Anderson's cluster bound for the Ising model in a tilted field on the infinite simple cubic lattice

Each site is bonded to its six nearest neighbours. With Pauli matrices, H = Σ J ZᵢZⱼ − Σ h Xᵢ − Σ b Zᵢ. Enclose the ground-state energy per site, e₀, for
  (a) J = −1; h = 6; b = 1
  (b) J = −1; h = 4; b = 2
  (c) J = −1; h = 8; b = 1

Bounds are rounded outwards (lower ones down, upper ones up). Percentages come from the rounded numbers as printed.

(a) The lattice contains a square, with bonds 1–2, 1–4, 2–3, 3–4. Let K be the same model on this cluster, with J = −3; h = 6; b = 1. Its couplings total ΣJ = −12, Σh = 24, Σb = 4, which is what H has for 4 sites, counting half of each bond at a site. The lattice's symmetries reach every site and every bond, so all copies of K add up to a multiple of H. Hence e₀ is at least K's lowest level divided by that number of sites.

No off-diagonal element is positive, so by Perron–Frobenius some ground state is nonnegative and has every symmetry. Up to the site permutations (1 2 3 4) and (1 3), the amplitudes (with their weights) are ψ₁ on ↑↑↑↑ (1), ψ₂ on ↓↑↑↑ (4), ψ₃ on ↓↓↑↑ (4), ψ₄ on ↓↑↓↑ (2), ψ₅ on ↓↓↓↑ (4), ψ₆ on ↓↓↓↓ (1). The weight w counts the configurations that share an amplitude. K is symmetric for the squared norm Σ wψ², and ⟨K⟩ = Σ wψ(Kψ)/Σ wψ². On the amplitudes, K acts as
  (Kψ)₁ = −16ψ₁ − 24ψ₂
  (Kψ)₂ = −6ψ₁ − 2ψ₂ − 12ψ₃ − 6ψ₄
  (Kψ)₃ = −12ψ₂ − 12ψ₅
  (Kψ)₄ = −12ψ₂ + 12ψ₄ − 12ψ₅
  (Kψ)₅ = −12ψ₃ − 6ψ₄ + 2ψ₅ − 6ψ₆
  (Kψ)₆ = −24ψ₅ − 8ψ₆
For any positive ψ, the lowest level is a weighted average of the entry-by-entry ratios Kψ/ψ, as the overlap of ψ with that nonnegative ground state shows. So the least ratio is a lower bound (Barta). ψ = (74, 33, 23, 16, 18, 24) gives Kψ = (−1976, −882, −612, −420, −480, −624), so e₀ ≥ (−294/11)/4 = −147/22 ≥ −6.6819.

For an upper bound, give every site the unnormalized amplitudes (2, 1) on ↑, ↓, with ⟨Z⟩ = 3/5 and ⟨X⟩ = 4/5. With 3 bonds per site, e₀ ≤ −3·(3/5)·(3/5) − 6·(4/5) − 3/5 = −6.48.

Hence −6.6819 ≤ e₀ ≤ −6.48, a gap of 3.1% of the trial energy's depth below the spectrum's mean (at 0).

(b) The lattice contains a square, with bonds 1–2, 1–4, 2–3, 3–4. Let K be the same model on this cluster, with J = −3; h = 4; b = 2. Its couplings total ΣJ = −12, Σh = 16, Σb = 8, which is what H has for 4 sites.

Now
  (Kψ)₁ = −20ψ₁ − 16ψ₂
  (Kψ)₂ = −4ψ₁ − 4ψ₂ − 8ψ₃ − 4ψ₄
  (Kψ)₃ = −8ψ₂ − 8ψ₅
  (Kψ)₄ = −8ψ₂ + 12ψ₄ − 8ψ₅
  (Kψ)₅ = −8ψ₃ − 4ψ₄ + 4ψ₅ − 4ψ₆
  (Kψ)₆ = −16ψ₅ − 4ψ₆
ψ = (91, 23, 9, 6, 4, 4) gives Kψ = (−2188, −552, −216, −144, −96, −80), so e₀ ≥ (−2188/91)/4 = −547/91 ≥ −6.0110.

For an upper bound, give every site the unnormalized amplitudes (4, 1) on ↑, ↓, with ⟨Z⟩ = 15/17 and ⟨X⟩ = 8/17. With 3 bonds per site, e₀ ≤ −3·(15/17)·(15/17) − 4·(8/17) − 2·(15/17) = −1729/289 ≤ −5.9826.

Hence −6.0110 ≤ e₀ ≤ −5.9826, a gap of 0.47% of the trial energy's depth below the spectrum's mean (at 0).

(c) The lattice contains a star with six arms, with bonds 1–2, 1–3, 1–4, 1–5, 1–6, 1–7. Let K be the same model on this cluster, with J = −6; h = 48 on site 1 and 8 elsewhere; b = 6 on site 1 and 1 elsewhere. Its couplings total ΣJ = −36, Σh = 96, Σb = 12, which is what H has for 12 sites.

Up to the site permutations (2 3 4 5 6 7) and (2 3), the amplitudes (with their weights) are ψ₁ on ↑↑↑↑↑↑↑ (1), ψ₂ on ↓↑↑↑↑↑↑ (1), ψ₃ on ↑↓↑↑↑↑↑ (6), ψ₄ on ↓↓↑↑↑↑↑ (6), ψ₅ on ↑↓↓↑↑↑↑ (15), ψ₆ on ↓↓↓↑↑↑↑ (15), ψ₇ on ↑↓↓↓↑↑↑ (20), ψ₈ on ↓↓↓↓↑↑↑ (20), ψ₉ on ↑↓↓↓↓↑↑ (15), ψ₁₀ on ↓↓↓↓↓↑↑ (15), ψ₁₁ on ↑↓↓↓↓↓↑ (6), ψ₁₂ on ↓↓↓↓↓↓↑ (6), ψ₁₃ on ↑↓↓↓↓↓↓ (1), ψ₁₄ on ↓↓↓↓↓↓↓ (1). Now
  (Kψ)₁ = −48ψ₁ − 48ψ₂ − 48ψ₃
  (Kψ)₂ = −48ψ₁ + 36ψ₂ − 48ψ₄
  (Kψ)₃ = −8ψ₁ − 34ψ₃ − 48ψ₄ − 40ψ₅
  (Kψ)₄ = −8ψ₂ − 48ψ₃ + 26ψ₄ − 40ψ₆
  (Kψ)₅ = −16ψ₃ − 20ψ₅ − 48ψ₆ − 32ψ₇
  (Kψ)₆ = −16ψ₄ − 48ψ₅ + 16ψ₆ − 32ψ₈
  (Kψ)₇ = −24ψ₅ − 6ψ₇ − 48ψ₈ − 24ψ₉
  (Kψ)₈ = −24ψ₆ − 48ψ₇ + 6ψ₈ − 24ψ₁₀
  (Kψ)₉ = −32ψ₇ + 8ψ₉ − 48ψ₁₀ − 16ψ₁₁
  (Kψ)₁₀ = −32ψ₈ − 48ψ₉ − 4ψ₁₀ − 16ψ₁₂
  (Kψ)₁₁ = −40ψ₉ + 22ψ₁₁ − 48ψ₁₂ − 8ψ₁₃
  (Kψ)₁₂ = −40ψ₁₀ − 48ψ₁₁ − 14ψ₁₂ − 8ψ₁₄
  (Kψ)₁₃ = −48ψ₁₁ + 36ψ₁₃ − 48ψ₁₄
  (Kψ)₁₄ = −48ψ₁₂ − 48ψ₁₃ − 24ψ₁₄
ψ = (99, 48, 61, 35, 40, 28, 28, 24, 21, 22, 17, 22, 15, 24) gives Kψ = (−9984, −4704, −6146, −3522, −4016, −2800, −2784, −2400, −2056, −2216, −1642, −2196, −1428, −2352), so e₀ ≥ (−3328/33)/12 = −832/99 ≥ −8.4041.

For an upper bound, give every site the unnormalized amplitudes (3, 2) on ↑, ↓, with ⟨Z⟩ = 5/13 and ⟨X⟩ = 12/13. With 3 bonds per site, e₀ ≤ −3·(5/13)·(5/13) − 8·(12/13) − 5/13 = −1388/169 ≤ −8.2130.

Hence −8.4041 ≤ e₀ ≤ −8.2130, a gap of 2.3% of the trial energy's depth below the spectrum's mean (at 0).